Sum-rule bounds on the polarizability of SiN⁻

SiN⁻ has a bond of 1.58 Å, with z pointing from Si to N. Ĥ is the Coulomb Hamiltonian of 8 electrons (14 more are frozen) in 8 orbitals: 6σ² 7σ² 2π⁴ of Hartree–Fock (RHF) in aug-cc-pVDZ, and the 4 virtual combinations spanning their coupled response to an electric field along z. Its rounded integrals define a finite-basis problem, not the continuum one. Energies are in Eh, with totals counted from E(RHF) = −343.328 Eh. The Fock levels are 6σ −0.298 (52% on Si), 7σ −0.151 (55% on Si), 2π −0.124 (64% on N), v₁ 0.257, v₂ 0.294 and v₃ 0.447. Percentages are uncertified weights of orbitals on atoms and, below, of vectors in excitations i → a of the RHF determinant (only the largest are listed).

ψ is the lowest of 492 ¹A₁ states (in C₂v). An excited state n, at ω above it, has strength s = |⟨n|Z|ψ⟩|², where Z sums the electrons' coordinates. Bound α_zz = 2Σs/ω in atomic units, from the sums m_k = Σsωᵏ, which are expectation values in ψ, and a sharp floor under ω. Bounds are rounded outwards. Widths are taken from the printed bounds; other table entries, intermediate steps and diagnostics use unrounded values.

Z takes ψ into 491 excited ¹A₁ states, as 53% 2π → v₂ and 37% 7σ → v₁. The lowest (94% 2π → v₂) has ω ≥ Δ = 0.187. Both ψ and Δ come from an untimed diagonalization, and are then verified. The sums are m₀ = 10.0372, m₁ = 2.68947, m₂ = 0.780007 and m₃ = 0.267943. Putting every ω at Δ gives Unsöld's α_zz ≤ 2m₀/Δ = 20.074/0.187 ≈ 108. The mean is a₁ = m₁/m₀ = 0.26795, so by convexity α_zz ≥ 20.074/0.26795 ≈ 74.9. With the variance b₁² = m₂/m₀ − a₁² ≈ 0.005915, the worst case is a 2×2 matrix with elements a₁, b₁ and a* that has one level at Δ. That needs a* = 0.187 + 0.005915/(0.26795 − 0.187) ≈ 0.2601, so α_zz ≤ 20.074/(0.26795 − 0.005915/0.2601) ≈ 81.9. From m₃ the true element is a₂ ≈ 0.7249, and 20.074/(0.26795 − 0.005915/0.7249) ≈ 77.2 is a lower bound again. In general the sums through m_2k fix k Lanczos steps, and α_zz = 2m₀/(a₁ − b₁²/(a₂ − b₂²/…)). As the derivatives of 1/ω alternate in sign, this is too low when cut off after a_k (Gauss), and too high when closed by the a* that puts a pole at Δ (Radau):
k | a_k | b_k | a* | α_zz ≥ | ≤ | width/middle
1 | 0.2679 | 0.07691 | 0.2601 | 74.9 | 81.9 | 8.9%
2 | 0.7249 | 0.3090 | 0.3924 | 77.2 | 78.6 | 1.8%
3 | 0.9288 | 0.5516 | 0.7542 | 77.67 | 78.10 | 0.55%
4 | 1.227 | 0.6560 | 1.097 | 77.85 | 78.02 | 0.22%
5 | 1.780 | 0.8050 | 1.136 | 77.931 | 77.993 | 0.080%
6 | 2.183 | 1.206 | 1.577 | 77.954 | 77.983 | 0.037%
7 | 3.360 | 1.217 | 1.017 | 77.962 | 77.974 | 0.015%

The 7 steps take 2 ms. At k = 2, Gauss puts the rounded strengths 9.77 at 0.255 and 0.26 at 0.737, and Radau 2.17 at 0.187, 7.76 at 0.282 and 0.10 at 0.916. The uncertified spectrum's main lines are 2.41 at 0.208 (87% 7σ → v₁), 7.32 at 0.272 (84% 2π → v₂) and 0.0994 at 0.588 (55% 2π² → v₂²). Radau's pole at Δ gives 30% of its bound, but that level is dark. The upper side has 44% of the unrounded slack. The oscillator strengths sum to 2m₁ = 5.38, against 8 active electrons.

For comparison, coupled Hartree–Fock with all electrons and all of aug-cc-pVDZ gives α_zz = 69.9 (uncertified). At a frequency ν < 0.187, 2/ω becomes 1/(ω − ν) + 1/(ω + ν). At k = 7, the ν² coefficient of α_zz lies in [1262.4, 1267.2], and α_zz(ν) in:
ν | k = 1 | k = 2 | k = 7
0.056 | [78.3, 87.8] | [81.1, 83.1] | [82.151, 82.184]
0.11 | [90.1, 112.5] | [94.7, 100.8] | [97.41, 97.70]
0.17 | [125, 335] | [138, 221] | [157, 174]

Changing Si–N from 1.58 Å, with new orbitals:
Si–N | Δ | m₀ | a₁ | b₁ | α_zz at k = 1 | at k = 7
1.40 Å | 0.202 | 9.136 | 0.2769 | 0.0880 | [65.9, 72.7] | [70.2806, 70.2851]
1.80 Å | 0.157 | 11.28 | 0.2593 | 0.0730 | [87.0, 96.6] | [89.883, 89.895]

So α_zz rises at each step from 1.40 Å to 1.80 Å.